Ground-state bootstrap of an anharmonic well in a magnetic field

A spinless particle of unit mass and charge moves in ℝ², with ħ = 1, in a uniform field B = 4 across the plane. H = ½(p − A)² + V, with A = ½B(−y, x) and
  V = 0.5(x² + y²) + 0.25(x²y − y³/3) + 0.25(x² + y²)².
Bound the ground energy E₀ on both sides.

Bounds, including those on V and trial energies, are rounded outwards (lower ones down, upper ones up). Widths, growth factors and percentages come from the printed numbers, and keep two significant digits.

Expanded,
  H = 0.5p_x² + 0.5p_y² − 2xp_y + 2yp_x + 0.25x⁴ + 0.5x²y² + 0.25y⁴ + 0.25x²y − (1/12)y³ + 2.5x² + 2.5y².
Means are averaged over the symmetry x → −x with complex conjugation. The equations of motion are
  i[H, x] = p_x + 2y
  i[H, y] = p_y − 2x
  i[H, p_x] = 2p_y − x³ − xy² − 0.5xy − 5x
  i[H, p_y] = −2p_x − x²y − y³ − 0.25x² + 0.25y² − 5y
and stationarity gives
  O = x: ⟨p_x⟩ + 2⟨y⟩ = 0
  O = p_y: −2⟨p_x⟩ − ⟨x²y⟩ − ⟨y³⟩ − 0.25⟨x²⟩ + 0.25⟨y²⟩ − 5⟨y⟩ = 0
  O = xy: ⟨xp_y⟩ + ⟨yp_x⟩ − 2⟨x²⟩ + 2⟨y²⟩ = 0
  O = xp_x: ⟨p_x²⟩ + 2⟨xp_y⟩ + 2⟨yp_x⟩ − ⟨x⁴⟩ − ⟨x²y²⟩ − 0.5⟨x²y⟩ − 5⟨x²⟩ = 0
  O = yp_y: ⟨p_y²⟩ − 2⟨xp_y⟩ − 2⟨yp_x⟩ − ⟨x²y²⟩ − ⟨y⁴⟩ − 0.25⟨x²y⟩ + 0.25⟨y³⟩ − 5⟨y²⟩ = 0
No operator lowers the ground energy, so ⟨O†[H, O]⟩ ≥ 0:
  O = x − iy: −⟨xp_y⟩ + ⟨yp_x⟩ + 2⟨x²⟩ + 2⟨y²⟩ + 1 ≥ 0
  O = p_x + ip_y: −2⟨p_x²⟩ − 2⟨p_y²⟩ + ⟨x³p_y⟩ − ⟨x²yp_x⟩ + ⟨xy²p_y⟩ − ⟨y³p_x⟩ − 0.25⟨x²p_x⟩ + 0.5⟨xyp_y⟩ + 0.25⟨y²p_x⟩ + 5⟨xp_y⟩ − 5⟨yp_x⟩ + 2⟨x²⟩ + 2⟨y²⟩ + 5 ≥ 0
  O = p_x − ip_y: 2⟨p_x²⟩ + 2⟨p_y²⟩ − ⟨x³p_y⟩ + ⟨x²yp_x⟩ − ⟨xy²p_y⟩ + ⟨y³p_x⟩ + 0.25⟨x²p_x⟩ − 0.5⟨xyp_y⟩ − 0.25⟨y²p_x⟩ − 5⟨xp_y⟩ + 5⟨yp_x⟩ + 2⟨x²⟩ + 2⟨y²⟩ + 5 ≥ 0
  O = p_x − ix: −⟨p_x²⟩ + 2⟨xp_y⟩ − 2⟨yp_x⟩ − ⟨x⁴⟩ − ⟨x²y²⟩ − 0.5⟨x²y⟩ − 3.5⟨x²⟩ + 0.5⟨y²⟩ + 0.25⟨y⟩ + 3 ≥ 0
  O = p_y − iy: −⟨p_y²⟩ + 2⟨xp_y⟩ − 2⟨yp_x⟩ − ⟨x²y²⟩ − ⟨y⁴⟩ − 0.25⟨x²y⟩ + 0.25⟨y³⟩ + 0.5⟨x²⟩ − 3.5⟨y²⟩ − 0.25⟨y⟩ + 3 ≥ 0
Products of x and p are Weyl-ordered.

The lowest Landau level and V ≥ −0.001, which a sum of squares proves, give E₀ ≥ 1.999. With mixed moments, H equals 2.27 + v†Gv, where the positive pivots of G's Gaussian elimination show that it is a sum of squares:
  v = (ip_y, p_x, y², ixy, x², y, ix, 1), G = [0.5, 0.43, −0.018, 0, 0.018, 1.16, −1, 0; 0.43, 0.5, 0, −0.0357, 0, 1, −1.16, 0; −0.018, 0, 0.25, −0.0042, 0.231, −1/24, 0, −0.104; 0, −0.0357, −0.0042, 0.038, 0.0042, 0, 0.083, 0; 0.018, 0, 0.231, 0.0042, 0.25, 0.042, 0, −0.104; 1.16, 1, −1/24, 0, 0.042, 2.708, −2.33, −0.00015; −1, −1.16, 0, 0.083, 0, −2.33, 2.708, 0; 0, 0, −0.104, 0, −0.104, −0.00015, 0, 0.05], pivots ≈ 0.50, 0.13, 0.25, 0.028, 0.027, 0.017, 0.016, 0.0050
So E₀ ≥ 2.27.

By themselves, squares O†O with O above weight 2 add nothing, since their leading terms can't cancel. They count in the rows that impose both ⟨O†O⟩ ≥ 0 and ⟨O†[H, O]⟩ ≥ 0. The weights are 1 for x and y and 2 for each momentum. The table has the least and greatest ⟨H⟩ that the constraints allow, for all O up to a weight, from exactly checked semidefinite duals. The width between them is relative to E₀ − min V ≈ 2.33.

constraints | free moments | lower | upper | width | seconds
squares only | 16 | 2.283 | none | — | 0.01
both, weight 2 | 12 | 2.283 | 2.410 | 0.055 | 0.03
both, weight 3 | 26 | 2.327109 | 2.3283 | 5.1×10⁻⁴ | 0.07
both, weight 4 | 42 | 2.32717938 | 2.32717964 | 1.1×10⁻⁷ | 0.3

A trial state with 46 oscillator states a mode gives E₀ ≤ 2.32717944. With constraints left out at weight 3, each bound's distance from the opposite end of the best interval, [2.32717938, 2.32717944], grows by the factor in brackets:

restriction | lower | upper
momenta appear in no product | 2.3220 (×74) | 2.400 (×65)
no O above weight 2 mixes variables | 2.32628 (×13) | 2.3298 (×2.3)
⟨O†[H, O]⟩ ≥ 0 only to weight 2, stationarity kept | 2.283 (×630) | 2.410 (×74)
⟨O†O⟩ only to weight 2 | 2.283 (×630) | 2.410 (×74)

With ⟨H⟩ at most the trial state's energy, the constraints bound other means, beside uncertified values.

mean of | certified at weight 3 | an optimum with squares only
L = xp_y − yp_x | [0.00094, 0.00162] | 0.0013
x² + y² | [0.41533, 0.41570] | 0.43
y | [−0.00020, 0.00022] | 0 within 10⁻⁴
x² − y² | [−0.00028, 0.00034] | 0 within 10⁻⁴
(x² + y²)² | [0.3396, 0.3415] | 0.18

The trial states (x + iy)ᵐ exp(−(x² + y²)/4v) have energies
  m = 0: 0.25/v + 5v + 2v² ≤ 2.329 at v = 0.21
  m = 1: 0.5/v − 2 + 10v + 6v² ≤ 2.740 at v = 0.2
At B = 0, weight 3 and a trial state put the ground energy in [1.29747, 1.29815], so the diamagnetic shift is in [1.029029, 1.029710]. Keeping the zero-field state adds B²⟨x² + y²⟩/8 ≈ 1.336, which is 30% above the shift's upper bound. In other fields, at weight 3:

B | E₀ | ⟨xp_y − yp_x⟩
2 | [1.6053, 1.6103] | [−0.0003, 0.0042]
6 | [3.21024, 3.21053] | [0.0010, 0.0021]
8 | [4.151808, 4.151909] | [0.0010, 0.0018]